Is there a gap in a qutrit chain with the moves 01 ↔ 20, 02 ↔ 10 and 12 ↔ 22?

Each site of an infinite chain has the states |0⟩, |1⟩, |2⟩, and H = Σhᵢ, where hᵢ acts on 2 consecutive sites as 3P₁ + P₂ + 3P₃ + P₄, with orthogonal projectors on
P₁: |01⟩ − |20⟩
P₂: 3|02⟩ − 2|10⟩
P₃: |12⟩ − 3|22⟩
P₄: the span of |11⟩, |21⟩
Bound Δ, the infimum of the positive spectrum over all finite defects and domain walls between zero-energy states.

All bounds are rounded outwards (lower ones down, upper ones up). The percentage width comes from the printed bounds, as does the factor after “at least”, which is rounded down.

The moves conserve the count N(1) + N(2). Up to period 3, the repeating pattern on which no term acts is 0.

Upper bounds. H maps a finite defect in such patterns only to other shapes and positions of it, and any positive level among these is at least Δ (z is the Bloch phase per step, tried at ±1). A search of hundreds of defects for low levels gave this example:
- …000 1 000… and …000 2 000… form a closed class, which travels in steps of 2. On it 26H = [[47,−39−12z⁻¹], [−39−12z,57]]. At z = 1 the lowest level is (52 − √2626)/26 ≤ 0.0290573.

On 3 sites, h₁+h₂ splits the strings on which it acts into connected classes:
001 020 100: [[39,−39,0], [−39,57,−12], [0,−12,8]]/26, characteristic polynomial x(26x² − 104x + 51), eigenvalues 0, (52 − √1378)/26, (52 + √1378)/26
002 010 200: [[18,−12,0], [−12,47,−39], [0,−39,39]]/26, characteristic polynomial x(13x² − 52x + 33), eigenvalues 0, (26 − √247)/13, (26 + √247)/13
011 021 101 120 201 220: [[325,0,0,0,−195,0], [0,220,−60,0,0,0], [0,−60,235,−195,0,0], [0,0,−195,234,0,−117], [−195,0,0,0,390,−195], [0,0,0,−117,−195,546]]/130, eigenvalues 0.0982, 0.931, 1.68, 2.97, …
012 022 102 110 202 210: [[234,−117,0,0,−195,0], [−117,441,−60,0,0,0], [0,−60,130,−60,0,0], [0,0,−60,170,0,0], [−195,0,0,0,285,−60], [0,0,0,0,−60,170]]/130, eigenvalues 0.232, 0.632, 1.32, 1.61, …
111 (and 1 more with this spectrum): 2
112 122 212 222: [[13,−9,0,0], [−9,30,0,−9], [0,0,13,−9], [0,−9,−9,54]]/10, characteristic polynomial (10x² − 40x + 27)(5x² − 35x + 33), eigenvalues (20 − √130)/10, (35 − √565)/10, (20 + √130)/10, (35 + √565)/10
121 221: [[13,−9], [−9,37]]/10, eigenvalues 1, 4

Lower bounds. Let εₘ be the least nonzero level of m consecutive terms with open ends. Terms more than 1 apart commute, so their products are ≥ 0, and ‖h‖ ≤ 3. Squaring the block and adding its translates, as Knabe did, then gives Δ ≥ (mεₘ − 3)/(m − 1), which no length below makes positive. More flexibly, a semidefinite program makes Σᵢⱼhᵢhⱼ/(m − |i − j|) − γΣhᵢ/m + Y⊗1 − 1⊗Y ≥ 0 on the block, where Y acts on the excited states of m − 1 terms, within each class of strings that they connect. Over all translates Y cancels and only distant products are missing, so H² ≥ γH and Δ ≥ γ.
m | largest matrix | εₘ ≥ | in the class of | unknowns in Y | γ | seconds
2 | 6 | 0.0982 | 011 | 5 | fails (≈ −0.89) | 0.02
3 | 16 | 0.0811 | 0012 | 63 | fails (≈ −0.0018) | 0.03
4 | 40 | 0.0725 | 00011 | 491 | 0.0290572 | 0.2
5 | 120 | 0.0656 | 000012 | – | not run | 0.04

What mattered at m = 4. Each version of that inequality is limited by a worst block state (uncertified), whose products at distance 0, 1, … add up to about the best γ, in units of its energy. With Y = 0 it has 35, 46, 14, 5% of its energy on successive terms, whereas Y forces equal shares.
version | % of its energy in the leading parts of h | products by distance | γ
Y = 0 | P₂: 41, P₄: 39, P₁: 14, P₃: 6 | 1.390, −1.765, 0.108, 0.002 | none
no products beyond distance 1 | P₂: 59, P₄: 25, P₁: 16, the rest: <1 | 1.318, −1.557 | none
full | P₂: 75, P₁: 25 | 1.4926, −1.4636, ≈0, ≈0 | 0.0290572

So 0.0290572 ≤ Δ ≤ 0.0290573, a width of under 0.001% of the upper bound. The level ε₅ exceeds Δ by a factor of at least 2.2.